Gap of a frustration-free condensate with 5 modes

N bosons with annihilators a, b, c, d, e have the Hamiltonian H/N, where H = 2B₁†B₁ + 2B₂†B₂ + B₃†B₃ + 2B₄†B₄ + B₅†B₅ + 2B₆†B₆ and
B₁ = ac − b²
B₂ = ad − bc
B₃ = ae − 2bd
B₄ = bd − c²
B₅ = be − 2cd
B₆ = ce − 2d²
Bound the least nonzero level Δ as N → ∞.

All bounds are rounded outwards (lower ones down, upper ones up). The percentage width comes from the printed bounds.

H is a sum of positive terms hᵢⱼ, one for each pair of particles. On monomials in the creation operators it acts by differentiation, and is an integer matrix. It conserves n(b) + 2n(c) + 3n(d) + 4n(e). Two particles: H = [[2,−4], [−2,4]] on ac,b²; H = [[2,−2], [−2,2]] on ad,bc; H = [[1,−2,0], [−2,6,−4], [0,−2,4]] on ae,bd,c²; H = [[1,−2], [−2,4]] on be,cd; H = [[2,−8], [−4,16]] on ce,d²; and H = 0 on any other pair. So a pair term has norm 18.

Upper bounds. A condensate φ on which every B vanishes has zero energy. Move one boson to an eigenvector of the weighted sum of ∇B∇Bᵀ/|φ|². That state is an eigenstate of H/N up to an error of order 1/√N, so each nonzero eigenvalue x is at least Δ. A search for condensates with low x gave these examples. By amplitudes a:b:c:d:e,
1:0:0:0:0 has [[0,0,0,0,0], [0,0,0,0,0], [0,0,2,0,0], [0,0,0,2,0], [0,0,0,0,1]], x²(x − 1)(x − 2)² = 0, so Δ ≤ 1.
0:0:0:0:1 has [[1,0,0,0,0], [0,1,0,0,0], [0,0,2,0,0], [0,0,0,0,0], [0,0,0,0,0]], x²(x − 1)²(x − 2) = 0, so Δ ≤ 1.
1:2:4:8:32 has [[1184,−608,−24,−112,32], [−608,1472,−632,−168,48], [−24,−632,2442,−1956,224], [−112,−168,−1956,2138,−276], [32,48,224,−276,37]]/1109, so Δ ≤ 0.8504.
1:1:1:1:2 has [[4,−5,0,−1,1], [−5,10,−5,0,0], [0,−5,12,−9,1], [−1,0,−9,22,−6], [1,0,1,−6,2]]/4, x²(8x³ − 100x² + 353x − 350) = 0, so Δ ≤ 1.696.

Lower bounds. H² sums products of pair terms that coincide (≥ 0), share one particle (T) or are disjoint (R ≥ 0). If T + tR ≥ κH for n particles and some fixed t, averaging over the n-subsets of N particles gives T + tR(n − 3)/(N − 3) ≥ κH(N − 2)/(n − 2). For large N the left side is at most H², so Δ ≥ κ/(n − 2). For n = 3, κ is the least generalized eigenvalue away from the zero mode. On the classes of connected states on which H acts, leaving out repeated spectra:
a²c,ab²: H = [[4,−4], [−4,4]], T = [[8,−8], [−8,8]], κ = 2
a²d,abc,b³: H = [[4,−2,0], [−4,4,−12], [0,−2,12]], T = [[8,−8,24], [−16,28,−120], [8,−20,96]], κ² − 10κ + 12 = 0, κ = 5 − √13
a²e,abd,ac²,b²c: H = [[2,−2,0,0], [−4,8,−4,−4], [0,−2,8,−4], [0,−2,−4,8]], T = [[2,−6,0,8], [−12,32,−8,−32], [0,−4,40,−32], [8,−16,−32,48]], 3κ³ − 31κ² + 68κ + 24 = 0, κ = −0.3083
abe,acd,b²d,bc²: H = [[2,−2,−4,0], [−2,8,−4,−4], [−2,−2,16,−4], [0,−2,−4,8]], T = [[6,−2,−36,16], [−2,44,−48,−32], [−18,−24,168,−48], [8,−16,−48,48]], 5κ³ − 89κ² + 410κ − 300 = 0, κ = 0.8979
ace,ad²,b²e,bcd,c³: H = [[5,−8,−4,−2,0], [−4,20,0,−2,0], [−2,0,6,−2,0], [−2,−4,−4,12,−12], [0,0,0,−2,12]], T = [[16,−48,−12,4,0], [−24,136,24,−48,24], [−6,24,18,−22,24], [4,−96,−44,112,−168], [0,8,8,−28,96]], 31κ⁴ − 703κ³ + 5058κ² − 13348κ + 11152 = 0, κ = 1.634
ade,bce,bd²,c²d: H = [[3,−2,−4,0], [−2,5,−8,−4], [−2,−4,28,−4], [0,−2,−4,12]], T = [[8,8,−80,16], [8,20,−96,−16], [−40,−48,456,−104], [8,−8,−104,104]], 27κ³ − 650κ² + 3336κ − 1088 = 0, κ = 0.3496
ae²,bde,c²e,cd²: H = [[2,−2,0,0], [−4,7,−4,−4], [0,−2,8,−8], [0,−2,−8,24]], T = [[2,−4,0,8], [−8,20,12,−72], [0,6,40,−104], [8,−36,−104,320]], 2κ³ − 31κ² + 56κ − 11 = 0, κ = 0.2237
be²,cde,d³: H = [[2,−2,0], [−4,6,−24], [0,−4,48]], T = [[2,−6,48], [−12,84,−864], [16,−144,1536]], κ² − 33κ + 24 = 0, κ = (33 − √993)/2
That proves nothing.
For n = 4, t = 1, κ is the least generalized eigenvalue away from the zero mode. On the worst classes of connected states on which H acts, leaving out repeated spectra:
a³e,a²bd,a²c²,ab²c,b⁴: H = [[3,−2,0,0,0], [−6,10,−4,−4,0], [0,−2,12,−4,0], [0,−4,−8,10,−24], [0,0,0,−2,24]], T + R = [[6,−12,0,8,0], [−36,72,−16,−48,96], [0,−8,112,−56,96], [24,−48,−112,144,−672], [0,8,16,−56,480]], 2κ⁴ − 75κ³ + 814κ² − 2640κ − 448 = 0, κ = −0.1615
the 8 states connected to a²e²: κ = 0.6700
ade²,bce²,bd²e,c²de,cd³: H = [[4,−2,−4,0,0], [−2,8,−8,−4,0], [−4,−8,29,−4,−6], [0,−4,−4,16,−24], [0,0,−2,−8,60]], T + R = [[18,16,−88,16,24], [16,58,−128,−44,144], [−88,−128,560,−60,−408], [16,−44,−60,344,−1368], [8,48,−136,−456,2880]], 23κ⁴ − 1774κ³ + 36110κ² − 212355κ + 199019 = 0, κ = 1.149
ae³,bde²,c²e²,cd²e,d⁴: H = [[3,−2,0,0,0], [−6,8,−4,−4,0], [0,−2,12,−8,0], [0,−4,−16,26,−48], [0,0,0,−4,96]], T + R = [[6,−8,0,8,0], [−24,42,24,−84,192], [0,12,112,−152,384], [24,−84,−304,648,−4992], [0,16,64,−416,7680]], 5κ⁴ − 505κ³ + 8542κ² − 29648κ + 15872 = 0, κ = 0.6538
That proves nothing.

Lower bounds on Δ as n grows. Knabe's version uses only the n-particle gap ε and the pair term's norm, and the other columns are κ/(n − 2):
n | largest matrix | gap ε of H ≥ | Knabe (ε − 18)/(n − 2) | t = 0 | t = 1 | t = 100 | seconds
3 | 5 | 2.876 | none | fails (≈ −0.31) | fails (≈ −0.31) | fails (≈ −0.31) | 0.03
4 | 8 | 3.288 | none | fails (≈ −0.082) | fails (≈ −0.081) | fails (≈ −0.079) | 0.05
5 | 12 | 3.82 | none | 0.0659 | 0.0673 | 0.0700 | 0.1
7 | 24 | 5.115 | none | 0.255 | 0.256 | 0.259 | 0.2
10 | 55 | 7.402 | none | 0.420 | 0.422 | 0.424 | 0.4
15 | 150 | 11.25 | none | 0.535 | 0.562 | 0.575 | 2

So 0.575 ≤ Δ ≤ 0.8504, a width of 32% of the upper bound. A worst state (uncertified) at n = 15, t = 100 has mean composition 92:2:<1:<1:6%, against 0.1:0.4:1.4:5.8:92.3% for the best condensate above.